Raising a 2-RDM bound without knowing the answer: 8 electrons in 6 orbitals of Sc(SH)₂⁺ with its S4–H5 bond stretched to 1.90 Å

Sc(SH)₂⁺, linear at the metal, with its S4–H5 bond stretched from 1.34 to 1.90 Å. It lies in the xy plane. We keep 8 electrons in 6 delocalized RHF/def2-SVP orbitals, named by their main parts, and freeze the other 46. Filled in the mean field: 1 = sp(S4) + σ(S4–H5), 2 = sp(S4) − σ(S4–H5), 3 = pz(S2) − pz(S4), 4 = pz(S2) + pz(S4). Empty: 5 = dyz(Sc), 6 = σ*(S4–H5).

H = Σ h_pq E_pq + ½ Σ (pq|rs)(E_pq E_rs − δ_qr E_ps), where E_pq = a_p†a_q + b_p†b_q, and a and b annihilate up and down electrons. Our bounds are for this finite model, defined by these rounded integrals, with h_pq = h_qp, (pq|rs) = (qp|rs) = (rs|pq) and all others zero. Repulsion integrals under 5 were replaced by their mean field. All energies are in millihartree.
h11 = −3101, h22 = −2627, h33 = −2182, h44 = −2177, h55 = −1936, h66 = −2322, h12 = −66, h16 = −193, h26 = 257, h34 = 471, h35 = 68, h45 = −213
(11|11) = 537, (11|22) = 394, (11|33) = 250, (11|44) = 261, (11|55) = 212, (11|66) = 386, (22|22) = 395, (22|33) = 227, (22|44) = 230, (22|55) = 214, (22|66) = 408, (33|33) = 278, (33|44) = 274, (33|55) = 279, (33|66) = 211, (44|44) = 277, (44|55) = 245, (44|66) = 215, (55|55) = 473, (55|66) = 194, (66|66) = 491
(12|12) = 79, (13|13) = 26, (14|14) = 31, (15|15) = 11, (16|16) = 54, (23|23) = 8, (24|24) = 9, (26|26) = 123, (34|34) = 142, (35|35) = 56, (36|36) = 6, (45|45) = 30, (46|46) = 7
(11|12) = 31, (11|16) = 64, (11|26) = −56, (11|34) = −144, (11|35) = −37, (11|45) = 69, (22|12) = −10, (22|34) = −110, (22|35) = −13, (22|45) = 46, (33|12) = 14, (33|16) = 19, (33|26) = −38, (44|12) = 15, (44|16) = 21, (44|26) = −39, (44|35) = −22, (55|12) = 7, (55|16) = 11, (55|26) = −31, (55|35) = 93, (66|12) = −55, (66|16) = −6, (66|26) = 74, (66|34) = −101, (66|35) = −15, (66|45) = 44
(12|16) = −9, (12|26) = −59, (12|34) = −14, (12|35) = −6, (12|45) = 8, (13|14) = −28, (13|15) = −16, (13|23) = 6, (13|24) = −6, (13|36) = 5, (13|46) = −6, (14|15) = 18, (14|23) = −6, (14|24) = 7, (14|36) = −6, (14|46) = 6, (16|26) = −37, (16|34) = −19, (16|35) = −8, (16|45) = 10, (23|24) = −9, (26|34) = 31, (26|35) = 6, (26|45) = −13, (34|45) = −58, (36|46) = −6

We want a good lower bound on the energy E of the lowest singlet, and will compare with a trial state only at the end. The variational 2-RDM (two-electron reduced density matrix) lower bound, or bootstrap, is a semidefinite program. Its unknowns are the one- and two-body moments (expectation values), and it minimizes ⟨H⟩ under conditions that the true state meets. The moments that it finds, the minimizer, need not be those of any state. They can be taken real, and averaged over spin rotations and the changes of orbitals' signs that leave H unchanged. We start with the sum rules ⟨N⟩ = 8, ⟨E_pq N⟩ = 8⟨E_pq⟩ and ⟨S²⟩ = 0, and with ⟨O†O⟩ ≥ 0 for every O that removes two electrons (the P condition), adds two (Q) or moves one (G). At each step we try further conditions, going on to larger ones, up to a limit, if none gains much. We shortlist them by their results, and from that list keep the cheapest that gains at least three quarters as much as the best.

For orbital 1, say, n1 = E11, m1 = 2 − n1, S1 is its spin, and z1, s1 and d1 project on zero, single and double occupation. Numbers are computed in floating point unless they are called proved. Proved bounds are rounded outwards. Unproved energies and gains can be off by 1 in their last digit, as we round them so that they add up. Working uses the printed numbers, an expectation value given without working uses the unrounded moments, and a 0 may be a small number rounded.

Step 1. P, Q and G give −12773.444. We show a few of the moments, rounded, in units of 10⁻⁴.
moment | meaning | minimizer
n6 | electrons in σ*(S4–H5) | 1011
m2 | holes in orbital 2 | 890
n5 | electrons in dyz(Sc) | 305
m2n6 | holes in orbital 2 times electrons in σ*(S4–H5) | 1747
m3n5 | holes in orbital 3 times electrons in dyz(Sc) | 443
n5n6 | electrons in dyz(Sc) times electrons in σ*(S4–H5) | 394
S3·S5 | spin correlation of orbital 3 and dyz(Sc) | −45
S1·S2 | spin correlation of orbital 1 and orbital 2 | −39
S2·S6 | spin correlation of orbital 2 and σ*(S4–H5) | −24
E62² | a pair from orbital 2 to σ*(S4–H5) | −3883
E53² | a pair from orbital 3 to dyz(Sc) | −1898
E61E62 | electrons from orbital 1 to σ*(S4–H5) and from orbital 2 to σ*(S4–H5) | 992

Erdahl's T2 condition is ⟨O†O + OO†⟩ ≥ 0 for any sum O of products of a creator followed by two annihilators. The three-body terms cancel. The negative eigenvalues of the whole T2 matrix, over spin orbitals, add up to −2982 in those units, with most weight on products of the orbitals 6†25 (9%), 2†36 (8%), 6†26 (4%) and 3†45 (4%).

To find the numbered tests, we scan thousands of simple inequalities at the minimizer, and pick a few that it breaks, favouring short ones with a large estimated gain.

(1) The spin of dyz(Sc) can couple to orbital 3 only while that holds one electron, and S3·S5 is −¾ in a singlet and ¼ in a triplet. So S3·S5 ≥ −¾ s3.
⟨¾ s3 + S3·S5⟩ = ¾(55) + (−45) = −3.75, which is impossible.

(2) An odd number of electrons in orbitals 3 and 4 leaves a net spin. With Y = m3 + m4 − 2 n5 + 1 and T = S3 − S4, Y + 2Tz is odd, so its square is at least 1, and averaging over rotations gives 3Y² + 4T² ≥ 3.
⟨Y²⟩ = ⟨1 + 3 m3 + 3 m4 + 2 z3 + 2 z4 + 8 d5 + 2 m3m4 − 4 m3n5 − 4 m4n5⟩ = 10000 + 3(252) + 3(82) + 2(99) + 2(30) + 8(109) + 2(49) − 4(443) − 4(147) = 9870
⟨T²⟩ = ⟨¾ s3 + ¾ s4 − 2 S3·S4⟩ = ¾(55) + ¾(22) − 2(6) ≈ 46
⟨3Y² + 4T² − 3⟩ = 3(9870) + 4(46) − 30000 = −206, which is impossible.

T2′ extends T2 by letting each of its two squares add its own single annihilators, on any of the same orbitals, to O. Braces limit O to some orbitals. Three sets in braces give the orbitals for each of O's three factors. Doublet or quartet limits O to that spin. We can ask that a few orbitals have a positive reduced density matrix, with only the electron numbers and spins that the other orbitals can complete. Its higher moments are new unknowns, shared with any other condition on those orbitals.
A condition's cost is its number of Lagrange multipliers: one for an equation or inequality, and r(r + 1)/2 for each spin block with r rows, which makes 2034 for P, Q and G. Its least eigenvalue is that of its matrix at the current minimizer, in the moments' units, with a row for each distinct product of operators. Its gain is the rise in the bound when we add it and solve again. A density matrix has a row for each allowed state. Higher moments are chosen to make the least eigenvalue as large as possible, even where kept conditions share them.
To search for good orbitals for a type of condition, we estimate the gains of many choices, solve with up to three of the most promising, and list the best. Other candidates may just take the orbitals of a numbered test. In all we solve with 12 conditions, and list 6.
condition | cost | least eigenvalue | gain
(1) alone | 1 | – | 0.024
density matrix of {3,5} | 15 | −0.98 | 0.055
(2) for every choice of orbitals | 60 | – | 0.095
T2′ on {3,5} | 81 | −3.9 | 0.055
density matrix of {3,4,5} | 91 | −2.6 | 0.324
quartet T2 on {3,4,5}†{2,4,5}{3,4,5} | 171 | −14 | 0.209
We keep the density matrix of {3,4,5}, and the bound rises to −12773.120.

Step 2. From here on we mostly pick moments that have changed a lot, or that a test below depends on.
moment | meaning | last minimizer | minimizer
m3 | holes in orbital 3 | 252 | 239
m4 | holes in orbital 4 | 82 | 51
m2m3 | holes in orbital 2 times holes in orbital 3 | 244 | 282
m4n5 | holes in orbital 4 times electrons in dyz(Sc) | 147 | 79
E62² | a pair from orbital 2 to σ*(S4–H5) | −3883 | −3894

T1 is like T2, but for products of three annihilators. The negative eigenvalues of T1 add up to −268, led by 366 (31%), 225 (28%), 466 (7%) and 266 (3%). Those of T2 add up to −2399, led by 6†25 (14%), 2†36 (13%), 6†26 (5%) and 2†26 (4%).

(3) This tests the amplitude for moving a pair from orbital 2 to σ*(S4–H5) with the T2 operators u = E32a2, v = E36a6 and w = E52a2, writing (u,v) for ⟨u†v + vu†⟩.
(u,u) = ⟨½ m3 + z2 − ½ m2m3⟩ = ½(239) + 401 − ½(282) = 379.5
(v,v) = ⟨1 − ½ m3 − n6 + d6 + ½ m3n6⟩ = 10000 − ½(239) − 981 + 471 + ½(303) = 9522
(w,w) = ⟨1 − m2 − ½ n5 + z2 + ½ m2n5⟩ = 10000 − 886 − ½(288) + 401 + ½(330) = 9536
(u,v) = ⟨½ E62²⟩ = ½(−3894) = −1947
(u,w) = ⟨−½ E53 + ½ E53m2⟩ = −½(879) + ½(94) = −392.5
(v,w) = 0
For O = 20u + 4v + w, (O,O) = 400(379.5) + 16(9522) + 9536 + 160(−1947) + 40(−392.5) + 8(0) = −13532, which is impossible.

We solve with 28 conditions, and list 12. From a long list like this one we also drop some at random, but never the best of all.
condition | cost | least eigenvalue | gain
(3) with any coefficients | 6 | −33 | 0.021
T2 on {3,5}†{2,6}{2,6} | 39 | −36 | 0.027
quartet T1 on {1,2,3,4,5} | 55 | 0.92 | 0.000
T2′ on {1,2} | 81 | 1.1 | 0.000
density matrix of {3,5,6} | 91 | −7.2 | 0.153
quartet T2 on {3,4,5}†{2,4,5}{3,4,5} | 171 | −0.14 | 0.000
quartet T1 | 210 | 0.92 | 0.000
density matrices of {2,3,5}, {2,3,6}, {2,5,6} and {3,5,6} | 364 | −8.8 | 0.163
density matrix of {1,2,5,6} | 507 | −5.7 | 0.321
T2 on {2,6}†{1,2,6}{3,4,5} | 837 | −47 | 0.113
T1 on {1,2,3,4,6} | 875 | −42 | 0.172
T2′ on {1,2,3,4}†{2,6}{1,3,6} | 1695 | −59 | 0.146
The last addition has cut the gain of quartet T2 on {3,4,5}†{2,4,5}{3,4,5} from 0.209 to 0.000. We keep the density matrix of {1,2,5,6}, and the bound rises to −12772.799.

Step 3.
moment | meaning | last minimizer | minimizer
m2m3 | holes in orbital 2 times holes in orbital 3 | 282 | 39
m2n5 | holes in orbital 2 times electrons in dyz(Sc) | 330 | 67
n5n6 | electrons in dyz(Sc) times electrons in σ*(S4–H5) | 363 | 91
E43² | a pair from orbital 3 to orbital 4 | 69 | 62
E61E62 | electrons from orbital 1 to σ*(S4–H5) and from orbital 2 to σ*(S4–H5) | 989 | 1009

The negative eigenvalues of T1 add up to −51, led by 256 (14%), 266 (13%), 466 (11%) and 246 (9%). Those of T2 add up to −525, led by 6†26 (5%), 2†26 (4%), 2†46 (4%) and 4†26 (3%).

The stability condition is ⟨[O†, [H, O]]⟩ ≥ 0 for every combination O of the E_pq, which keeps N and S and so can't lower the energy.
We solve with 12 conditions, and list 8.
condition | cost | least eigenvalue | gain
quartet T1 | 210 | 0.49 | 0.000
stability condition | 666 | – | 0.000
T1 on {1,2,3,4,6} | 875 | −3.2 | 0.050
T2 on {1,2,3,4,5}†{5,6}{1,2,4} | 2295 | −2.7 | 0.007
all of T1 | 2695 | −7.2 | 0.128
T2′ on {3,4,5,6} | 2928 | −2.7 | 0.032
quartet T2 | 4095 | −11 | 0.178
T2 on {1,2,3,4,5,6}†{2,6}{1,2,3,4,6} | 5559 | −12 | 0.186
We keep quartet T2, and the bound rises to −12772.621.

Step 4.
moment | meaning | last minimizer | minimizer
m2n5 | holes in orbital 2 times electrons in dyz(Sc) | 67 | 52
m4n6 | holes in orbital 4 times electrons in σ*(S4–H5) | 46 | 31
n5n6 | electrons in dyz(Sc) times electrons in σ*(S4–H5) | 91 | 67
E43² | a pair from orbital 3 to orbital 4 | 62 | 59
E12E62 | electrons from orbital 2 to orbital 1 and from orbital 2 to σ*(S4–H5) | 26 | 28

The negative eigenvalues of T1 add up to −9, led by 266 (27%), 455 (23%), 355 (17%) and 166 (11%). Those of T2 add up to −67, led by 6†26 (16%), 2†26 (12%), 2†16 (5%) and 6†66 (5%).

condition | cost | least eigenvalue | gain
quartet T1 | 210 | 0.20 | 0.000
stability condition | 666 | – | 0.000
all of T1 | 2695 | −1.6 | 0.055
T2 on {1,2,3,4,5,6}†{2,6}{1,2,3,4,6} | 5559 | −5.6 | 0.081
T2′ on {1,2,3,4,6} | 10455 | −0.74 | 0.019
We keep T2 on {1,2,3,4,5,6}†{2,6}{1,2,3,4,6}, and the bound rises to −12772.540.

We stop here, as the conditions' gains have become small next to their total so far.

How much is still missing? The bound has risen by 0.904, while the sum of T2's negative eigenvalues, in units of 10⁻⁴, has gone from −2982 to −40. But that sum can't see what T2 itself misses, so a small one doesn't mean a small gap. To know, we need an upper bound.
A configuration lists the number of electrons in each orbital. The upper bound comes from a trial state, here the lowest singlet eigenvector, at −12772.339. Its main configurations, with their weights rounded down, are 222200 93.6%, 202202 3.8%, 220220 0.81%, 112202 0.52%, 221210 0.42%, 212201 0.15%. So the gap was 1.105 and is now 0.201, with 82% of it closed.

These four additions cost 10252. Leaving out each addition in turn would lose 0.066, 0.032, 0.073 and 0.081. For comparison, P, Q and G would leave 0.460 with all of T1 at a cost of 2695, or 0.025 with all of T2′ at a cost of 30201.

For the conditions that we kept, the Lagrange multipliers write H as a constant plus terms with nonnegative expectation values (a sum-of-squares certificate, too long to print). Rounding them and the trial state, checking in exact arithmetic and rounding the result outwards proves −12772.541 ≤ E ≤ −12772.339.
Evaluating the certificate in the trial state shows where the remaining gap is, rounded so as to add up: 0.006 in P, 0.012 in Q, 0.053 in G, 0.016 in the density matrix of {3,4,5}, 0.023 in the density matrix of {1,2,5,6}, 0.050 in quartet T2 and 0.041 in T2 on {1,2,3,4,5,6}†{2,6}{1,2,3,4,6}.